Spectral gap of a quantum graph with eight vertices and 15 wires

The wires are AB, AC, AE, BD, BG, CD, CE, GH of length 1; AF, BF, CF, DE, DF, EF, EG of length 2. The Hamiltonian is −d²/dx², with ψ continuous and outgoing slopes that add up to zero at each vertex, so λ₁ = 0. Bound the gap λ₂. Does an extra wire raise it or lower it?

Bounds are rounded outwards (lower ones down, upper ones up). Percentages and ratios come from the printed bounds.

Cutting GH disconnects the graph, so rearrangement compares it only with an interval of the same length 22 (Nicaise): λ₂ ≥ π²/484 ≥ 0.0203.

From above, take ψ linear on each wire, with A = −1, B = 2, C = −2, D = −1, E = 0, F = −3, G = 9, H = 12.

wire | ℓ | ∫ψ′² | ∫ψ | ∫ψ²
AB | 1 | 9 | 1/2 | 1
AC | 1 | 1 | −3/2 | 7/3
AE | 1 | 1 | −1/2 | 1/3
AF | 2 | 2 | −4 | 26/3
BD | 1 | 9 | 1/2 | 1
BF | 2 | 25/2 | −1 | 14/3
BG | 1 | 49 | 11/2 | 103/3
CD | 1 | 1 | −3/2 | 7/3
CE | 1 | 4 | −1 | 4/3
CF | 2 | 1/2 | −5 | 38/3
DE | 2 | 1/2 | −1 | 2/3
DF | 2 | 2 | −4 | 26/3
EF | 2 | 9/2 | −3 | 6
EG | 2 | 81/2 | 9 | 54
GH | 1 | 9 | 21/2 | 111
all | 22 | 291/2 | 7/2 | 249

With its mean removed, λ₂ ≤ (291/2)/(249 − (7/2)²/22) = 12804/21863 ≤ 0.5857.

On all such functions, ∫ψ′² − 0.57∫ψ² has the diagonal (2.55, 2.55, 2.55, 1.86, 1.98, 0.6, 1.74, 0.81) and the off-diagonals −1.095 for ℓ = 1 and −0.69 for ℓ = 2. Of its pivots 2.55, 2.08, 1.97, 0.370, −11.6, 3.99, 1.53, 0.025, one is negative, so these functions' gap exceeds 0.57. The rest of a general ψ vanishes at the vertices, adds its energy without a cross term, and costs at least π²/4. By Cauchy–Schwarz, 1/λ₂ ≤ 1/0.57 + 4/π², so λ₂ ≥ 0.4630. Dividing the wires into equal elements, the same two arguments give:

length | nodes | lower | upper | width/upper | time
1 | 15 | 0.525 | 0.555 | 5.4% | 2 ms
1/2 | 37 | 0.5294 | 0.5367 | 1.4% | 4 ms
1/4 | 81 | 0.5304 | 0.5323 | 0.36% | 7 ms
1/8 | 169 | 0.53072 | 0.53117 | 0.085% | 20 ms

On a wire of length ℓ, a solution of energy k² is fixed by its end values, which allows an exact count. The number of levels below k² is Σ⌊kℓ/π⌋ plus the number of negative Gaussian pivots of the vertex matrix with diagonal Σ cot kℓ and off-diagonals −1/sin kℓ.

Here every kℓ is below π, so only the pivots count.

k | pivots, A to H | count
0.72855 | 3.48, 2.83, 2.68, 0.399, −21.8, 5.33, 2.01, 4.4×10⁻⁵ | 1
0.72857 | 3.48, 2.83, 2.68, 0.398, −21.9, 5.33, 2.01, −4.3×10⁻⁵ | 2

The count alone gives 0.530785 ≤ λ₂ ≤ 0.530815, and its lower bound is 26 times the first one.

An extra wire adds both a connection and some length. The same count is repeated for four of the 28 pairs of vertices, starting where the trial ψ differs most.

added | ℓ | trial ψ at its vertices | new λ₂ ≥ | new λ₂ ≤ | change of midpoint
FH | 1 | −3, 12 | 0.83992 | 0.83993 | +58%
FH | 3 | −3, 12 | 0.46188 | 0.46189 | −13%
FH | 8 | −3, 12 | 0.13892 | 0.13893 | −74%
BH | 1 | 2, 12 | 0.58060 | 0.58061 | +9.4%
BH | 3 | 2, 12 | 0.35463 | 0.35464 | −33%
BH | 8 | 2, 12 | 0.12547 | 0.12548 | −76%
EF | 1 | 0, −3 | 0.54442 | 0.54443 | +2.6%
EF | 3 | 0, −3 | 0.51359 | 0.51360 | −3.2%
EF | 8 | 0, −3 | 0.17986 | 0.17987 | −66%
CD | 1 | −2, −1 | 0.52680 | 0.52681 | −0.75%
CD | 3 | −2, −1 | 0.50317 | 0.50318 | −5.2%
CD | 8 | −2, −1 | 0.17024 | 0.17025 | −68%

Among these, the largest rise is 58%, for FH of length 1, and the largest fall is 76%, for BH of length 8.